Two-electron density-matrix bounds for FPN⁺ with P–F at 1.8 Å, (12e, 10o)

The model geometry is linear, with these bond lengths in Å: P–N 1.49; P–F 1.52. From there P–F is set to 1.8 Å, the pieces moving rigidly. H is the Coulomb Hamiltonian of 12 electrons in the 10 natural orbitals of a ¹A₁ CASSCF/cc-pVDZ solution, with 9 inner orbitals (7 a₁, 1 b₁, 1 b₂) kept full. This finite model is defined by its integrals in double precision, and its lower bounds say nothing about the continuum.

Orbitals (C2v labels; main atomic weights; outer means beyond the valence shells):
1 (b₁), 2 (b₂): F 2pπ
3 (a₁): σ(P–F); P 3s 38%, F 2p 36%
4 (b₁), 5 (b₂): π(P–N); N 2p 59%, P 3p 38%
6 (a₁): mixed σ; N 2p 38%, F 2p 31%
7 (a₁): σ*(P–N, P–F); N 2p 32%, P 3s 29%, F 2p 25%
8 (b₁), 9 (b₂): π*(P–N); P 3p 56%, N 2p 40%
10 (a₁): partly outer σ

The determinant Φ with occupations |2222220000⟩ lies at −494.0610 hartree. E is H's lowest singlet eigenvalue, in millihartree (mEh) from there, and −E will be called the correlation energy. How closely does each positivity condition bound E, and what does it forbid?

Energy bounds are rounded outwards (lower ones down, upper ones up). The gaps and percentages that follow come from the printed numbers, and are rounded down where marked ≥.

⟨H⟩ is linear in the one- and two-electron density matrices (the moments), so its minimum under conditions that every state obeys is a lower bound, here certified in interval arithmetic. The minimizing moments are called the optimum. With annihilators a, occupations n = a†a and their total N, ⟨B†B⟩ ≥ 0 for any linear combination B of monomials aa (D), a†a† (Q) or a†a (G). For aaa (T1) or a†aa (T2), the three-electron terms cancel in ⟨B†B + BB†⟩ ≥ 0. The moments are spin-invariant, and obey the sum rules ⟨X(N − 12)⟩ = ⟨XS_z⟩ = 0 for X = 1 or a†a. So the 12 electrons form 21 singlet and 45 triplet pairs, and the 8 holes 10 and 18. The 755 distinct moments fill blocks of these sizes.
operators | A₁ | A₂ | B₁ | B₂
D, Q, spin 0 | 22 | 9 | 12 | 12
D, Q, spin 1 | 12 | 9 | 12 | 12
G, spin 0 | 34 | 18 | 24 | 24
G, spin 1 | 34 | 18 | 24 | 24
T1, spin 1/2 | 92 | 72 | 83 | 83
T1, spin 3/2 | 28 | 36 | 28 | 28
T2, spin 1/2 | 280 | 216 | 252 | 252
T2, spin 3/2 | 120 | 108 | 111 | 111

H couples Φ by V = 167 mEh to a function with occupations |2222202000⟩ that lies Δ = 592 above it, so those two alone reach about Δ/2 − √(V² + Δ²/4) = −44. Full CI (3,588 ¹A₁ functions) gives a state Ψ with the leading weights |2222220000⟩ 0.807, |2222202000⟩ 0.034, |2221120110⟩ 0.019, |2220220200⟩ 0.018, |2222020020⟩ 0.018, |2221211100⟩ 0.016 and occupations 1.992, 1.992, 1.947, 1.897, 1.897, 1.850, 0.175, 0.112, 0.112, 0.025. Ψ proves E ≤ −236.72 and is numerically exact, so a lower bound's gap to that is its own slack. Among cheaper upper bounds, CISD (97 functions) gives −200, CISDT (473 functions) gives −208 and CISDTQ (1,435 functions) gives −233.8.

In the ladder, Pauli caps each spin orbital at one electron. An eigenvalue is the least value of a condition's mean square over B with coefficients of norm 1, and the last column has those below −10⁻⁵ of the next two conditions, at each optimum.
conditions | E ≥ | gap | gap over −E | seconds | eigenvalues
D | −17410 | 17173.28 | 7255% | 0.2 | Q −5.0, G −30
D+Pauli | −15789 | 15552.28 | 6570% | 0.2 | Q −1.0, G −10
DQ | −2112 | 1875.28 | 792% | 0.3 | G −2.6, T1 −0.50
DG | −297.3 | 60.58 | 26% | 0.3 | Q −0.13, T1 −0.13
DQG | −267.2 | 30.48 | 13% | 0.4 | T1 −0.023, T2 −0.030
DQG+T1 | −255.11 | 18.39 | 7.8% | 0.9 | T2 −0.012
DQG+T2 | −239.96 | 3.24 | 1.4% | 7.3 | –
DQG+T1+T2 | −239.96 | 3.24 | 1.4% | 8.3 | –

D alone lets orbital 6 [mixed σ] hold 5.23 electrons, and Pauli closes 9.4% of the D gap.

The D+Pauli optimum violates Q, for example on orbitals 1, 2 [F 2pπ]. For B = a†₁↑a†₂↓, B†B = (1−n₁↑)(1−n₂↓) = 1 − n₁↑ − n₂↓ + n₁↑n₂↓ has the rounded mean 0.000 in Ψ, but −0.951 in that optimum. In all, Q closes 88% of the D+Pauli gap. Imposing this inequality alone gives E ≥ −14082, or 12% of the gain from Q. All of Q on these 2 orbitals gives E ≥ −12228, or 26% of that gain.

The DQ optimum violates G, for example on orbitals 6 [mixed σ], 8 [π*(P–N)] and 10 [partly outer σ]. Take B₁ = a†₆↑a₈↑ and B₂ = a†₈↓a₁₀↓.
rounded mean of | Ψ | DQ
B₁†B₁ = (1−n₆↑)n₈↑ = n₈↑ − n₆↑n₈↑ | 0.011 | 0.304
B₂†B₂ = (1−n₈↓)n₁₀↓ = n₁₀↓ − n₈↓n₁₀↓ | 0.011 | −0.043
B₁†B₂ = a†₈↑a₆↑a†₈↓a₁₀↓ = a†₈↑a†₈↓a₁₀↓a₆↑ | 0.000 | 0.265
The last column's −0.043 for B₂ is already impossible, and the cross term makes it worse. For B = B₁ − B₂, ⟨B†B⟩ = 0.304 − 0.043 − 2×0.265 = −0.269, against 0.022 in Ψ. In all, G closes 98% of the DQ gap. Imposing this 2×2 block alone gains next to nothing. All of G on these 3 orbitals gives E ≥ −2107, or 0.3% of the gain from G.

The DG optimum violates Q, for example on orbital 1 [F 2pπ]. For B = a†₁↑a†₁↓, B†B = (1−n₁↑)(1−n₁↓) = 1 − n₁↑ − n₁↓ + n₁↑n₁↓ has the mean 0.001 in Ψ, but −0.028 in that optimum. In all, Q closes 50% of the DG gap. Imposing this inequality alone gives E ≥ −295.7, or 5.3% of the gain from Q.

The DQG optimum violates T1, for example on orbitals 3 [σ(P–F)], 6 [mixed σ], 7 [σ*(P–N, P–F)] and 10 [partly outer σ]. Take B₁ = a₁₀↑a₇↑a₃↑ and B₂ = a₁₀↑a₇↑a₆↑ (braces are anticommutators).
rounded mean of | Ψ | DQG
{B₁†, B₁} = n₃↑n₇↑n₁₀↑ + (1−n₃↑)(1−n₇↑)(1−n₁₀↑) = 1 − n₃↑ − n₇↑ − n₁₀↑ + n₃↑n₇↑ + n₃↑n₁₀↑ + n₇↑n₁₀↑ | 0.005 | −0.001
{B₂†, B₂} = n₆↑n₇↑n₁₀↑ + (1−n₆↑)(1−n₇↑)(1−n₁₀↑) | 0.007 | −0.002
{B₁†, B₂} = [n₇↑n₁₀↑ − (1−n₇↑)(1−n₁₀↑)]a†₃↑a₆↑ = −(1 − n₇↑ − n₁₀↑)a†₃↑a₆↑ | 0.006 | 0.007
The last column's −0.002 for B₂ is already impossible, and the cross term makes it worse. For B = B₁ − B₂, ⟨B†B + BB†⟩ = −0.001 − 0.002 − 2×0.007 = −0.017, against 0.000 in Ψ. In all, T1 closes 40% of the DQG gap. Imposing this 2×2 block alone gives E ≥ −265.3, or 16% of the gain from T1. All of T1 on these 4 orbitals gives E ≥ −264.9, or 19% of that gain.

The DQG optimum violates T2, for example on orbitals 5 [π(P–N)] and 8, 9 [π*(P–N)]. Take B₁ = a†₈↓a₉↑a₅↓ and B₂ = a†₈↑a₉↑a₅↑.
rounded mean of | Ψ | DQG
{B₁†, B₁} = n₅↓(1−n₈↓)n₉↑ + (1−n₅↓)n₈↓(1−n₉↑) = n₈↓ − n₅↓n₈↓ + n₅↓n₉↑ − n₈↓n₉↑ | 0.020 | 0.008
{B₂†, B₂} = n₅↑(1−n₈↑)n₉↑ + (1−n₅↑)n₈↑(1−n₉↑) | 0.013 | −0.001
{B₁†, B₂} = −[n₉↑ + (1−n₉↑)]a†₅↓a†₈↑a₈↓a₅↑ = −a†₅↓a†₈↑a₈↓a₅↑ | −0.004 | −0.008
The last column's −0.001 for B₂ is already impossible, and the cross term makes it worse. For B = B₁ + B₂, ⟨B†B + BB†⟩ = 0.008 − 0.001 − 2×0.008 = −0.009, against 0.025 in Ψ. In all, T2 closes 89% of the DQG gap. Imposing this 2×2 block alone gains next to nothing. All of T2 on these 3 orbitals gives E ≥ −266.9, or 1.1% of the gain from T2.

The DQG+T1 optimum violates T2, for example on orbitals 3 [σ(P–F)], 4, 5 [π(P–N)], 6 [mixed σ] and 8 [π*(P–N)]. Take B₁ = a†₆↓a₆↑a₄↑, B₂ = a†₅↓a₅↑a₄↑, B₃ = a†₈↓a₈↑a₄↑ and B₄ = a†₃↓a₄↑a₃↑.
rounded mean of | Ψ | DQG+T1
{B₁†, B₁} = n₄↑n₆↑(1−n₆↓) + (1−n₄↑)(1−n₆↑)n₆↓ = n₆↓ + n₄↑n₆↑ − n₄↑n₆↓ − n₆↑n₆↓ | 0.02376 | 0.02068
{B₂†, B₂} = n₄↑n₅↑(1−n₅↓) + (1−n₄↑)(1−n₅↑)n₅↓ | 0.01730 | 0.01718
{B₃†, B₃} = n₄↑n₈↑(1−n₈↓) + (1−n₄↑)(1−n₈↑)n₈↓ | 0.01353 | 0.01386
{B₄†, B₄} = n₃↑(1−n₃↓)n₄↑ + (1−n₃↑)n₃↓(1−n₄↑) | 0.01310 | 0.01090
{B₁†, B₂} = [n₄↑ + (1−n₄↑)]a†₅↓a†₆↑a₆↓a₅↑ = a†₅↓a†₆↑a₆↓a₅↑ | −0.00732 | −0.01012
{B₁†, B₃} = [n₄↑ + (1−n₄↑)]a†₆↑a†₈↓a₈↑a₆↓ = a†₆↑a†₈↓a₈↑a₆↓ | 0.00303 | 0.00546
{B₁†, B₄} = −[n₄↑ + (1−n₄↑)]a†₃↓a†₆↑a₆↓a₃↑ = −a†₃↓a†₆↑a₆↓a₃↑ | 0.00696 | 0.00518
{B₂†, B₃} = [n₄↑ + (1−n₄↑)]a†₅↑a†₈↓a₈↑a₅↓ = a†₅↑a†₈↓a₈↑a₅↓ | 0.00354 | 0.00646
{B₂†, B₄} = −[n₄↑ + (1−n₄↑)]a†₃↓a†₅↑a₅↓a₃↑ = −a†₃↓a†₅↑a₅↓a₃↑ | 0.00301 | 0.00360
{B₃†, B₄} = −[n₄↑ + (1−n₄↑)]a†₃↓a†₈↑a₈↓a₃↑ = −a†₃↓a†₈↑a₈↓a₃↑ | −0.00078 | −0.00140
For B = B₁ + B₂ − B₃ − B₄, the last column gives ⟨B†B + BB†⟩ = 0.02068 + 0.01718 + 0.01386 + 0.01090 − 2×0.01012 − 2×0.00546 − 2×0.00518 − 2×0.00646 − 2×0.00360 − 2×0.00140 = −0.00182, against 0.01841 in Ψ. In all, T2 closes 82% of the DQG+T1 gap. Imposing this 4×4 block alone gains next to nothing. All of T2 on these 5 orbitals gives E ≥ −254.90, or 1.4% of the gain from T2.

The optima's moments, here and above, are uncertified. In this selection, n with no arrow counts both spins, and S is an orbital's spin.
rounded mean of | Ψ | DQG+T1+T2 | DQG+T1 | DQG | DQ
n₁, n₂ | 1.992 | 1.992 | 1.984 | 1.987 | 1.208
n₃ | 1.947 | 1.945 | 1.941 | 1.930 | 1.401
n₄, n₅ | 1.897 | 1.890 | 1.876 | 1.867 | 1.418
n₆ | 1.850 | 1.847 | 1.838 | 1.832 | 1.017
n₇ | 0.175 | 0.182 | 0.221 | 0.242 | 1.157
n₈, n₉ | 0.112 | 0.119 | 0.126 | 0.128 | 1.275
n₁₀ | 0.025 | 0.025 | 0.029 | 0.033 | 0.624
a†₇↑a†₇↓a₆↓a₆↑ | −0.185 | −0.186 | −0.196 | −0.203 | −0.199
a†₈↑a†₈↓a₄↓a₄↑ | −0.146 | −0.150 | −0.160 | −0.158 | −0.014
a†₇↑a†₇↓a₃↓a₃↑ | −0.070 | −0.070 | −0.067 | −0.053 | 0.194
S₄·S₈ | −0.021 | −0.020 | −0.021 | −0.022 | −0.069
S₆·S₇ | −0.016 | −0.016 | −0.014 | −0.010 | −0.079

So −239.96 ≤ E ≤ −236.72. CISD provably holds at least 200/267.2 ≥ 74.8% of the correlation energy by DQG, and 200/239.96 ≥ 83.3% by DQG+T1+T2.